How a Zeeman field on O polarizes the rest of HOB

HOB is linear, in the order H–O–B along z. It has O–H = 0.96 Å and O–B = 1.28 Å. Ĥ is the Coulomb Hamiltonian of 10 electrons (4 more are frozen) in 9 orbitals: 3σ² 4σ² 1π⁴ 5σ² of Hartree–Fock (RHF) in cc-pVDZ, and the 4 virtual combinations closest to the STO-3G space. Its rounded integrals define a finite-basis problem, not the continuum one. Energies are in Eh, with totals counted from E(RHF) = −100.100 Eh. The Fock levels are 3σ −1.424 (72% on O), 4σ −0.877 (64% on O), 1π −0.595 (88% on O), 5σ −0.353 (97% on B), 2π 0.276 (88% on B), 6σ 0.420 (55% on H) and 7σ 0.879 (57% on B). Percentages are uncertified weights of orbitals on atoms and, below, of vectors in excitations i → a of the RHF determinant (only the largest are listed).

ψ is the lowest of 1436 ¹A₁ states (in C₂v), with energy E₀. Let O_b be the valence spin S_z on atom b, in Löwdin-orthogonalized projections of the valence STO-3G functions. Adding −εO_a to Ĥ, where a is O, changes ⟨O_b⟩ by εR_b to first order. Bound R_b, first when b is B. Bounds are rounded outwards. Widths are taken from the printed bounds; other table entries, intermediate steps and diagnostics use unrounded values.

As an exception, the self-response's ratio to the uncoupled one comes from the printed numbers. Its range is rounded outwards.

R_b = 2⟨f|K⁻¹|g⟩, where K = Ĥ − E₀, and f and g are O_aψ and O_bψ, both triplets. An untimed diagonalization, then verified, supplies ψ and the gap in K ⪰ Δ for each symmetry in which f has a part:
symmetry | states | lowest state | Δ | f consists of | ‖f‖ | ‖g‖ | ⟨f, g⟩
³A₁ | 1880 | 58% 5σ → 6σ | 0.404 | 35% 1π → 2π and 25% 4σ → 7σ | 0.6124 | 0.4977 | −0.2467

For any x and y, with residuals r = f − Kx and s = g − Ky, J = ⟨f, y⟩ + ⟨x, s⟩ is off by ⟨r|K⁻¹|s⟩. As ‖2K⁻¹ − 1/Δ‖ ≤ 1/Δ, R_b lies in 2J + (⟨r, s⟩ ± ‖r‖‖s‖)/Δ (Barnsley–Robinson). With x = y = 0 this is (−0.2467 ± 0.6124×0.4977)/0.404 ≈ [−1.37, 0.15]. Taking x = f/ω, with f's mean excitation energy ω = 0.799, and y likewise, gives −0.6402 + (−0.08920 ± 0.3061×0.3229)/0.404 ≈ [−1.11, −0.61]. Later rows make J stationary in larger spaces: the span of O_cψ over all atoms c, or excitations of the determinant. Widths are relative to the uncertified R_b = −0.876.
x and y | dimension | ms | 2J | centre shift | ± | R_b | relative width | R_a
x = y = 0 | 0 | 10 | 0 | −0.611 | 0.755 | [−1.37, 0.15] | 174% | [0.00, 1.86]
x ∝ f, y ∝ g | 1 | 19 | −0.64 | −0.221 | 0.245 | [−1.11, −0.61] | 57% | [0.93, 1.41]
span of all O_cψ | 2 | 16 | −0.64 | −0.231 | 0.251 | [−1.13, −0.62] | 58% | [0.94, 1.43]
singles | 8 | 41 | −0.689 | −0.448 | 0.502 | [−1.64, −0.63] | 115% | [0.96, 2.09]
up to doubles | 73 | 72 | −0.778 | −0.249 | 0.296 | [−1.33, −0.73] | 68% | [1.05, 1.77]
up to triples | 373 | 36 | −0.866 | −0.05 | 0.057 | [−0.98, −0.85] | 15% | [1.18, 1.32]
up to quadruples | 972 | 83 | −0.8745 | −0.0073 | 0.0087 | [−0.891, −0.873] | 2.1% | [1.194, 1.215]
up to quintuples | 1568 | 190 | −0.87603 | −0.00058 | 0.00068 | [−0.8773, −0.8759] | 0.16% | [1.1965, 1.1983]

For all atoms, beside the uncertified sum over uncoupled RHF orbitals:
b | bonds from O | ⟨f, g⟩ | uncoupled | x ∝ f, y ∝ g | span of all O_cψ | up to quintuples | first of all the trial spaces to fix the sign
O | 0 | 0.3751 | 0.478 | [0.93, 1.41] | [0.94, 1.43] | [1.1965, 1.1983] | x ∝ f, y ∝ g
H | 1 | −0.1283 | −0.138 | [−0.42, −0.22] | [−0.42, −0.21] | [−0.32124, −0.32035] | x ∝ f, y ∝ g
B | 1 | −0.2467 | −0.340 | [−1.11, −0.61] | [−1.13, −0.62] | [−0.8773, −0.8759] | x ∝ f, y ∝ g

The signs provably alternate with the number of bonds. By the best bounds on R_a, the self-response is 2.50 to 2.51 times the uncoupled one.